Ground state of 20 particles with the Yukawa repulsion exp(−2r)/r on an oblate spheroid

20 identical classical particles lie on the spheroid ρ² + (z/0.5)² = 1 (ρ is the distance from the z axis). Each of the 190 pairs adds v = exp(−2r)/r, with r the straight-line distance. Enclose the lowest energy E₀ over all configurations.

Bounds are rounded outwards (lower ones down, upper ones up). Gaps come from the printed bounds.

The tangent in r² at r = 1.45 gives v ≥ 0.11194 − 0.035195r² (rounded outwards). All points lie in a ball of squared radius 1, so Σ_pairs r² ≤ 400, and E₀ ≥ 7.1. A regular 20-gon at ρ = 1 has the distances 0.313, 0.618, 0.908, 1.176, 1.414, 1.618, 1.782, 1.902, 1.975, 2. Unrounded, they give v = 1.71, 0.470, 0.179, 0.0810, 0.0418, 0.0243, 0.0159, 0.0117, 0.00974, 0.00916, so E₀ ≤ 51.0.

The best of 600 numerical descents (point group Cs), with its particles grouped by place on the meridian, and with distances and energies from the unrounded positions:
particles | ρ | z | azimuths φ (°) | nearest r | Σv within
4 | 0.49 to 0.51 | 0.43 to 0.44 | 39 131 223 311 | 0.66 to 0.69 | 1.6638
11 | 0.99 to 1 | −0.02 to 0.06 | 0 32 66 98 131 164 196 230 262 295 327 | 0.56 to 0.57 | 8.0934
5 | 0.55 to 0.58 | −0.42 to −0.41 | 61 131 201 273 349 | 0.63 to 0.66 | 2.5581
Pairs between rows add 6.1253 (1 with 2), 2.2140 (1 with 3), 7.8442 (2 with 3). The total, verified and rounded up, gives E₀ ≤ 28.499.

Let K(x, x′) = Σ_m K_m(s, s′) cos m(φ − φ′), s being the place on the meridian. If each K_m is a positive semidefinite form in a few functions of s, then Σ_ij K, with i = j included, is a sum of squares. Subtracting it and sharing the one-body terms among the pairs gives E₀ ≥ 190 min [v − 2K(x, x′) + W(x) + W(x′)] with W = −K(x, x)/19. With functions adapted to the trial configuration above, a semidefinite program picks K at sampled positions, and the minimum is then bounded rigorously on small cells that cover all positions. Its dual, the relaxed optimum, is a pair distribution that no configuration need have. The table gives its (uncertified) particle count and mean z in zones cut midway between the rows above. Gaps are relative to 20a|v′(a)| = 24.4, with a = 0.565 the median nearest distance.
functions for m = 0, 1, … | relaxed optimum | lower bound | gap | seconds
4 2 1 1 | 1.85 at 0.49, 16.06 at ≈0, 2.09 at −0.49 | 20.28 | 34% | 6.2
5 3 3 1 1 1 | 3.49 at 0.44, 12.96 at ≈0, 3.55 at −0.44 | 25.99 | 10% | 6.4
7 5 4 4 3 2 1 1 | 4.28 at 0.42, 11.39 at ≈0, 4.33 at −0.42 | 27.994 | 2.1% | 8.4
10 8 7 6 5 4 4 3 2 1 1 1 | 4.53 at 0.42, 10.92 at ≈0, 4.55 at −0.42 | 28.390 | 0.45% | 12
13 11 10 9 8 7 7 6 5 4 3 3 2 2 1 1 | 4.56 at 0.42, 10.87 at ≈0, 4.57 at −0.42 | 28.415 | 0.34% | 35

A harmonic costs nothing on a thin ring where its own sum vanishes. On the trial's largest row, the unrounded angles give Σ_ij cos m(φ − φ′) = 0.0004, 0.0003, 0.0007, 0.01, 0.01, 0.02, 0.04, 0.01, 0.004, 0.04, 120.54, 0.06, 0.02, 0.01 for m = 1 to 14. Of the best kernel's gap of 0.084 (with shares from unrounded values), 53% is the trial's Σ_ij K, led by m = 0 (28%), m = 4 (12%), m = 6 (3%) and m = 5 (3%). Passing from sampled positions to whole cells loses 18%, and the rest is pairs above the minimum.

The number n of particles with |z| < 0.5 cos(9π/32) ≈ 0.317 is 11 in the trial and 10.87 in the best kernel's relaxed optimum. Once n is fixed, pairs with two, one or no particles there can have separate minima. For n = 11 a new kernel gives 55 × 0.150347 + 99 × 0.149473 + 36 × 0.148212 ≥ 28.402. One more kernel is made for n = 0 to 10 together and one for n = 12 to 20 together (86 s in all), and each n takes the best bound from any kernel, the earlier ones included:
n | E, at least
0 to 8 | 28.665
9 | 28.565
10 | 28.462
11 | 28.415
12 | 28.443
13 | 28.491
14 to 20 | 28.539
Bounds above 28.499 rule out all but n = 10 to 13 for a ground state. In all, 28.415 ≤ E₀ ≤ 28.499, a gap of 0.34% against the tangent's 88%.